An electron and a repulsive charge in a magic-angle cone: Temple and Lehmann bounds

In effective atomic units, H = −½∇² + 1/r acts in the 3D continuum region r < 6, cos θ > 1/√3, with ψ = 0 at r = 6 and ψ = 0 on the cone. Enclose E, the lowest level with the angular factor 3cos²θ − 1. Levels are counted within that sector.

Bounds, including intermediate ones, are rounded outwards (lower ones down, upper ones up). Gaps and percentages come from the printed numbers.

If E < ρ ≤ E₂, the second level, then (H − E)(H − ρ) ≥ 0. That gives Temple's E ≥ ⟨H⟩ − variance/(ρ − ⟨H⟩) whenever ⟨H⟩ < ρ. Since 1/r ≥ 1/6, and the second level without it is at least 1.148, E₂ ≥ 1.314. Rounding down, take ρ = 1.31.

The angular factor is an eigenfunction of the angular Laplacian with eigenvalue −6. Put r = 6x and write the radial function as r² f(x). On 0 < x < 1,
  Hf = [−x f″ − 6f′ + 12f]/(72x).
The measure is x⁶ dx, and f needs f(1) = 0. The first three basis functions are
  f₁ = 1 − x,  Hf₁ = (1/4)/x − 1/6
  f₂ = x − x²,  Hf₂ = −(1/12)/x + 13/36 − (1/6)x
  f₃ = x² − x³,  Hf₃ = −7/36 + ½x − (1/6)x²
i, j | ⟨fᵢ, fⱼ⟩ | ⟨fᵢ, Hfⱼ⟩ | ⟨Hfᵢ, Hfⱼ⟩
1, 1 | 1/252 | 1/336 | 13/5040
1, 2 | 1/360 | 13/6048 | 2/945
2, 2 | 1/495 | 19/11340 | 181/90720
1, 3 | 1/495 | 7/4320 | 67/36288
2, 3 | 1/660 | 191/142560 | 1037/544320
3, 3 | 1/858 | 1/891 | 827/427680

Alone, f₁ has ⟨H⟩ = 3/4 ≈ 0.7500 and variance 0.08750. Subtracting 0.08750/0.56 ≈ 0.1563 gives E ≥ 0.593.
The 2×2 secular equation 3024ε² − 7240ε + 3685 = 0 has roots 0.73402 and 1.6602 (rounded up), so E ≤ 0.73402. Lehmann's vector, which maximizes the Temple bound, is near
  f = 4f₁ − 3f₂ = 4 − 7x + 3x²,
  Hf = (5/4)/x − 7/4 + ½x,
with ⟨H⟩ = 77/104 ≈ 0.74038 and variance 0.01373. Subtracting 0.01373/0.5696 ≈ 0.02410 gives E ≥ 0.7162.
The 3×3 secular equation 3024ε³ − 16236ε² + 24563ε − 10439 = 0 has roots 0.72717, 1.5213 and 3.1207 (rounded up), so E ≤ 0.72717. Lehmann's vector is near
  f = 2f₁ + 7f₂ − 7f₃ = 2 + 5x − 14x² + 7x³,
  Hf = −(1/12)/x + 32/9 − (14/3)x + (7/6)x²,
with ⟨H⟩ = 210899/289944 ≈ 0.727378 and variance 8.926e-4. Subtracting 8.926e-4/0.5826 ≈ 0.001532 gives E ≥ 0.72584.

More polynomials close the gap, which is given relative to Δ = E₂ − E ≈ 0.755:
functions | Ritz upper | Temple with Ritz's vector | Lehmann lower | gap/Δ | seconds
1 | 0.76 | 0.59 | 0.59 | 0.23 | 0.001
2 | 0.735 | 0.699 | 0.716 | 0.025 | 0.002
3 | 0.7272 | 0.7235 | 0.7259 | 0.0017 | 0.003
4 | 0.72705 | 0.72630 | 0.72672 | 4.4e-4 | 0.003
6 | 0.7270006 | 0.7269969 | 0.7269989 | 2.3e-6 | 0.006
8 | 0.7270004228 | 0.7270004168 | 0.7270004204 | 3.2e-9 | 0.01

The lower bound that each floor gives, with three functions (the last is min Hψ/ψ for a polynomial with one node):
floor | ρ | Lehmann
potential's minimum | 1.314 | 0.72594
local energy | 1.481 | 0.72635
At ρ = 1.31, raising the lower bound from 0.7259 to 0.7270004204 closes 85% of the 3-function gap.

The sector's lowest level of H + g/r is concave in g, with slope ⟨1/r⟩. Local-energy bounds put it above 0.75293 at g = 0.1, above 0.70096 at g = −0.1 and below 0.72701 at g = 0. The two chords give 0.2592 ≤ ⟨1/r⟩ ≤ 0.2605.